Order of two Bloch levels at Γ in a body-centred orthorhombic lattice with space group Imma

A particle in the infinite continuum has H = −∇² + V, with

V = −0.8 C₁ − 0.6 C₂
C₁ = sin y sin z
C₂ = cos x sin y sin 2z

The coordinates are the phases bᵢ·r of the conventional cell's reciprocal basis, so ∇² = ∂x² + 1.5∂y² + 2∂z², with energies in units of ħ²b₁²/2m. Reciprocal vectors G = (h, j, l) have integer entries with h + j + l even, and |G|² = h² + 1.5j² + 2l².

At Bloch vector k = (0, 0, 0), sector A is even under (x, y, z) → (−x, −y + π, z), and odd under (−x, y, z) and (x, y + π, −z). Sector B is even under (x, −y + π, z), and odd under (−x, y, z) and (x, y + π, −z). Bound their lowest levels, E_A and E_B, and Δ = E_B − E_A.

Bounds and percentage ranges are rounded outwards (lower limits down, upper ones up). Percentages and bounds on Δ come from the printed numbers.

Term by term V ≥ −(0.8×1 + 0.6×1) = −1.4, and subdividing the cell proves V ≥ v = −1.22.

Sector A has symmetrized waves of kinetic energy 2.5, 7.5, 9, …, of which ten are needed.

function | kinetic energy t | mean square
f₁ = sin x cos y | 2.5 | 1/4
f₂ = sin 2x cos y cos z | 7.5 | 1/8
f₃ = sin x sin 2y sin z | 9 | 1/8
f₄ = sin x cos y cos 2z | 10.5 | 1/8
f₅ = sin x cos 3y | 14.5 | 1/4
f₆ = sin 2x sin 2y sin 2z | 18 | 1/8
f₇ = sin 2x cos 3y cos z | 19.5 | 1/8
f₈ = sin x cos 3y cos 2z | 22.5 | 1/8
f₉ = sin 2x cos y cos 3z | 23.5 | 1/8
f₁₀ = sin 2x cos 3y cos 3z | 35.5 | 1/8

C₁f₁ = (1/2) f₃
C₂f₁ = (1/4) f₆
Vf₁ = −0.4 f₃ − 0.15 f₆
C₁f₃ = (1/4) f₁ − (1/4) f₄ − (1/4) f₅ + (1/4) f₈
C₂f₃ = (1/8) f₂ − (1/8) f₇ − (1/8) f₉ + (1/8) f₁₀
Vf₃ = −0.2 f₁ − 0.075 f₂ + 0.2 f₄ + 0.2 f₅ + 0.075 f₇ − 0.2 f₈ + 0.075 f₉ − 0.075 f₁₀

So f₁ has energy θ = 2.5, and squared couplings (after normalization) w₃ = 0.4²/2 = 0.08 and w₆ = 0.15²/2 = 0.01125. Orthogonal to f₁ and f₃, H ≥ t + v ≥ 7.5 − 1.22 = 6.28. So E = 2.4868 is a lower bound if the Schur complement of H − E on f₁ and f₃ is nonnegative. Each other function lowers that by at most the product of its couplings over t + v − E, which leaves 1/4 × [[a, b], [b, c]], with
a = 0.0132 − 0.01125/14.2932 ≥ 0.01241
c = 3.2566 − 0.0028125/3.7932 − 0.02/6.7932 − 0.04/10.7932 − 0.0028125/15.7932 − 0.02/18.7932 − 0.0028125/19.7932 − 0.0028125/31.7932 ≥ 3.24773
b = −0.2
As a > 0 and ac ≥ b², E_A ≥ 2.4868. From above, f₁ + u f₃ has energy (2.5 − 0.4 u + 4.5 u²)/(1 + 0.5 u²), and u = 0.061 gives E_A ≤ 2.4878.

Sector B starts at t = 2.5, 3, 7.5, …, of which eight are needed.

function | t | mean square
g₁ = sin x sin y | 2.5 | 1/4
g₂ = sin x sin z | 3 | 1/4
g₃ = sin 2x sin y cos z | 7.5 | 1/8
g₄ = sin x cos 2y sin z | 9 | 1/8
g₅ = sin x sin y cos 2z | 10.5 | 1/8
g₆ = sin 2x sin 2z | 12 | 1/4
g₇ = sin 2x cos 2y sin 2z | 18 | 1/8
g₈ = sin 2x sin y cos 3z | 23.5 | 1/8

C₁g₁ = (1/2) g₂ − (1/2) g₄
C₂g₁ = (1/4) g₆ − (1/4) g₇
Vg₁ = −0.4 g₂ + 0.4 g₄ − 0.15 g₆ + 0.15 g₇
C₁g₂ = (1/2) g₁ − (1/2) g₅
C₂g₂ = (1/4) g₃ − (1/4) g₈
Vg₂ = −0.4 g₁ − 0.15 g₃ + 0.4 g₅ + 0.15 g₈

Here θ = 2.5, and w₂ = 0.4² = 0.16, w₄ = 0.4²/2 = 0.08, w₆ = 0.15² = 0.0225 and w₇ = 0.15²/2 = 0.01125. Keeping g₁ and g₂, with E = 2.261 below 7.5 − 1.22:
a = 0.239 − 0.08/5.519 − 0.0225/8.519 − 0.01125/14.519 ≥ 0.221
c = 0.739 − 0.01125/4.019 − 0.08/7.019 − 0.01125/20.019 ≥ 0.7242
b = −0.4
As a > 0 and ac ≥ b², E_B ≥ 2.261. From above, g₁ + u g₂ has energy (2.5 − 0.8 u + 3 u²)/(1 + u²), and u = 0.55 gives E_B ≤ 2.279.

So far −0.2268 ≤ Δ ≤ −0.2078, which already puts B lower. Now let P project on a sector's n functions of least kinetic energy, listed above or not. Ritz's upper bound ignores the rest. Schur's lower bound keeps the couplings to them, but lowers V to −1.22 among them. Aronszajn's lowers W = V + 1.22 ≥ 0 to WP(PWP)⁻¹PW, and also bounds the second level, which Temple's inequality needs.

sector | n | Ritz (upper) | Schur | Aronszajn | Temple | (upper − best lower)/splitting | time
A | 1 | 2.500 | 2.484 | 2.484 | 2.475 | 7.2% | 4 ms
A | 3 | 2.48772 | 2.48689 | 2.48689 | 2.48539 | 0.37% | 4 ms
A | 7 | 2.48770 | 2.48689 | 2.48689 | 2.48541 | 0.36% | 4 ms
A | 16 | 2.48695777 | 2.48695705 | 2.48695705 | 2.48695321 | 0.00032% | 4 ms
B | 1 | 2.50 | 1.59 | 1.70 | 0.99 | 358% | 4 ms
B | 3 | 2.278 | 2.261 | 2.261 | 2.159 | 7.6% | 4 ms
B | 7 | 2.2662 | 2.2632 | 2.2632 | 2.2341 | 1.3% | 4 ms
B | 17 | 2.26368 | 2.26350 | 2.26350 | 2.25992 | 0.081% | 5 ms
B | 38 | 2.26351120 | 2.26351099 | 2.26351099 | 2.26350251 | 9.4×10⁻⁵% | 8 ms

Hence −0.22344678 ≤ Δ ≤ −0.22344585, and B is lower. Among all the levels at this k (uncertified), E_A is band 5 and E_B is band 3.

First-order perturbation theory gives Δ = 0, missing the splitting. Second order gives 2.5 − 0.08/6.5 − 0.01125/15.5 ≈ 2.4869665 for A, which is provably too high, by 0.0039% to 0.0043% of |Δ|. For B it gives 2.5 − 0.16/0.5 − 0.08/6.5 − 0.0225/9.5 − 0.01125/15.5 ≈ 2.1645981, which is provably too low, by about 44% of |Δ|.

Against E_B ≈ 2.263511, at n = 7 the Ritz value, 2.266115, is 0.002604 too high and the Schur bound, 2.263216, is 0.000295 too low. The omitted part of the state has mean kinetic energy 13 and mean potential −0.1 (uncertified), where the bound assumes −1.22. Giving every omitted function the least of their kinetic energies, 12, makes the Schur bound 2.262571, which multiplies its error by 3.2. Using the floor −1.4 instead makes the Schur bound 2.263161, which multiplies its error by 1.2.